A sum of squares for the XY model on two triangles that share a side

Each site has a spin ½ with Pauli matrices X, Y, Z, and a string is a product of these. Enclose the lowest eigenvalue E₀ of
  (a) H = 2X₁X₂ + X₁X₃ − X₂X₃ + X₂X₄ + 2X₃X₄ − 2Y₁Y₂ − Y₁Y₃ − Y₂Y₃ − Y₂Y₄ − 2Y₃Y₄
  (b) H = X₁X₂ + 3X₁X₃ + 3X₂X₃ + X₂X₄ + 3X₃X₄ + Y₁Y₂ + Y₁Y₃ + Y₂Y₃ + Y₂Y₄ + Y₃Y₄

Bounds are rounded outwards (lower ones down, upper ones up). Unless stated otherwise, percentages come from the rounded numbers as printed.

(a) Giving each term its own lowest eigenvalue, E₀ ≥ −14. The aim is to write the energy as a constant plus squares A†A, whose means cannot be negative. H is unchanged by the site permutation (1 4)(2 3). Average the ground state over the group that this generates, and write ≃ between operators that then have equal means. Then H ≃ 4X₁X₂ + 2X₁X₃ − X₂X₃ − 4Y₁Y₂ − 2Y₁Y₃ − Y₂Y₃. In A†A, two strings with real coefficients leave a cross term only if they commute, and a relative factor i reverses that. Take
  A₁ = 4X₂X₃ + 5X₂X₄ − iZ₂Y₃X₄ + 2Z₂Z₄
    A₁†A₁ = 46 + 40X₃X₄ − 10Y₂Y₃ − 20Y₂Y₄ + 4Y₃Y₄ ≃ 46 + 40X₁X₂ − 10Y₂Y₃ − 20Y₁Y₃ + 4Y₁Y₂
  A₂ = 9Y₁Z₃X₄ − 11Y₂Z₃X₄ + 2Z₂Y₃X₄ + 4iZ₂Z₃
    A₂†A₂ = 222 − 198Y₁Y₂ − 44X₂X₃ + 88X₂X₄ − 16X₃X₄ ≃ 222 − 198Y₁Y₂ − 44X₂X₃ + 88X₁X₃ − 16X₁X₂
Let W = 9A₁†A₁ + 2A₂†A₂, and compare it with the energy term by term:
operator | coefficient in W | in 90H
X₁X₂ | 9·40 + 2·(−16) = 328 | 360
X₁X₃ | 2·88 = 176 | 180
X₂X₃ | 2·(−44) = −88 | −90
Y₁Y₂ | 9·4 + 2·(−198) = −360 | −360
Y₁Y₃ | 9·(−20) = −180 | −180
Y₂Y₃ | 9·(−10) = −90 | −90
1 | 9·46 + 2·222 = 858 | 0
So 90H ≃ W − 858 + 32X₁X₂ + 4X₁X₃ − 2X₂X₃. As ⟨W⟩ ≥ 0 and no string's mean exceeds 1 in size, E₀ ≥ (−858 − 32 − 4 − 2)/90 = −448/45 ≥ −9.9556.

For an upper bound, start from the state with X₁X₂ = X₃X₄ = −1, Y₁Y₂ = Y₃Y₄ = 1. With c = cos θ and s = sin θ, U = exp(iθG/2) has U†PU = cP + i·sPG if P anticommutes with G. Apply U in turn for
  G = X₁Z₂Y₄, c₁ = 4/5, s₁ = 3/5
  G = Y₁Z₂X₄, c₂ = 15/17, s₂ = −8/17
Only products of the fixed strings have nonzero means in the starting state, so ⟨X₁X₂⟩ = ⟨X₃X₄⟩ = −c₁ = −4/5, ⟨X₁X₃⟩ = ⟨X₂X₄⟩ = s₂ = −8/17, ⟨X₂X₃⟩ = −c₁s₂ = 32/85, ⟨Y₁Y₂⟩ = ⟨Y₃Y₄⟩ = c₂ = 15/17, ⟨Y₁Y₃⟩ = ⟨Y₂Y₄⟩ = s₁ = 3/5, ⟨Y₂Y₃⟩ = s₁c₂ = 9/17. This gives ⟨H⟩ = 2·(−4/5) − 8/17 − 32/85 − 8/17 + 2·(−4/5) − 2·(15/17) − 3/5 − 9/17 − 3/5 − 2·(15/17) = −831/85 ≤ −9.7764.

Hence −9.9556 ≤ E₀ ≤ −9.7764, a gap of 1.8% of the trial energy's depth below the spectrum's mean (at 0). Numerically (uncertified) E₀ ≈ −9.8487, so the lower bound has 60% of the slack. Of the unrounded lower bound's slack in the ground state, in shares rounded to add up, the squares in turn hold 10%, 6%, and the leftover terms 84%.

(b) Term by term, E₀ ≥ −16. H is unchanged by the site permutation (1 4). Average the ground state over the group that this generates, and write ≃ between operators that then have equal means. Then H ≃ 2X₁X₂ + 6X₁X₃ + 3X₂X₃ + 2Y₁Y₂ + 2Y₁Y₃ + Y₂Y₃. Take
  A₁ = X₁Y₂Z₃ + X₁Z₂Y₃ + 2X₁Z₂Y₄ − X₂Z₃Y₄ + iY₁Y₄
    A₁†A₁ = 8 + 2X₂X₃ − 2Z₁Y₂Z₃Y₄ + 4Y₃Y₄ + 2X₁Y₂X₃Y₄ − 2Z₁Z₂Y₃Y₄ − 4Z₁Z₂ ≃ 8 + 2X₂X₃ − 2Y₁Y₂Z₃Z₄ + 4Y₁Y₃ + 2Y₁Y₂X₃X₄ − 2Y₁Z₂Y₃Z₄ − 4Z₁Z₂
  A₂ = 6 + 5X₁X₃ + 2X₂X₃ + Y₃Y₄ + 2iZ₁Y₂X₃ + iX₁Y₂Z₃ + Z₁Z₂
    A₂†A₂ = 72 + 60X₁X₃ + 28X₂X₃ + 12Y₃Y₄ + 4Z₁Z₂ + 20X₁X₂ + 20Y₁Y₂ + 10Y₂Y₃ + 4Z₁Y₂Z₃Y₄ − 2X₁Y₂X₃Y₄ + 2Z₁Z₂Y₃Y₄ + 4Y₁Y₃ ≃ 72 + 60X₁X₃ + 28X₂X₃ + 16Y₁Y₃ + 4Z₁Z₂ + 20X₁X₂ + 20Y₁Y₂ + 10Y₂Y₃ + 4Y₁Y₂Z₃Z₄ − 2Y₁Y₂X₃X₄ + 2Y₁Z₂Y₃Z₄
Let W = A₁†A₁ + A₂†A₂:
operator | in W | in 10H
X₁X₂ | 20 | 20
X₁X₃ | 60 | 60
X₂X₃ | 2 + 28 = 30 | 30
Y₁Y₂ | 20 | 20
Y₁Y₃ | 4 + 16 = 20 | 20
Y₂Y₃ | 10 | 10
Y₁Y₂Z₃Z₄ | −2 + 4 = 2 | 0
Y₁Y₂X₃X₄ | 2 − 2 = 0 | 0
Y₁Z₂Y₃Z₄ | −2 + 2 = 0 | 0
Z₁Z₂ | −4 + 4 = 0 | 0
1 | 8 + 72 = 80 | 0
So 10H ≃ W − 80 − 2Y₁Y₂Z₃Z₄. Thus E₀ ≥ (−80 − 2)/10 = −41/5 = −8.2.

For an upper bound, take these blocks side by side (unnormalized, with Z = 1 on ↑):
  3|↑↑↑⟩ + 4|↑↑↓⟩ − 3|↑↓↑⟩ − 3|↑↓↓⟩ − 3|↓↑↑⟩ − 3|↓↑↓⟩ + 4|↓↓↑⟩ + 3|↓↓↓⟩ on sites 1, 2 and 3, with ⟨X₂⟩ = ⟨X₁X₃⟩ = ⟨X₂X₃⟩ = −42/43, ⟨Y₂⟩ = ⟨Y₃⟩ = 0, ⟨X₃⟩ = ⟨X₁X₂⟩ = 42/43, ⟨Y₁Y₂⟩ = ⟨Y₁Y₃⟩ = ⟨Y₂Y₃⟩ = −6/43
  |↑⟩ − |↓⟩ on site 4, with ⟨X₄⟩ = −1, ⟨Y₄⟩ = 0
A term's mean is the product of its parts' means in the blocks. This gives ⟨H⟩ = 42/43 + 3·(−42/43) + 3·(−42/43) + (−42/43)·(−1) + 3·(42/43)·(−1) − 6/43 − 6/43 − 6/43 = −312/43 ≤ −7.2558.

Hence −8.2 ≤ E₀ ≤ −7.2558, a gap of 13% of the trial energy's depth below the spectrum's mean (at 0). Numerically E₀ ≈ −7.6964, so the lower bound has 53% of the slack. The squares hold 87%, 11%, and the leftover terms 2%.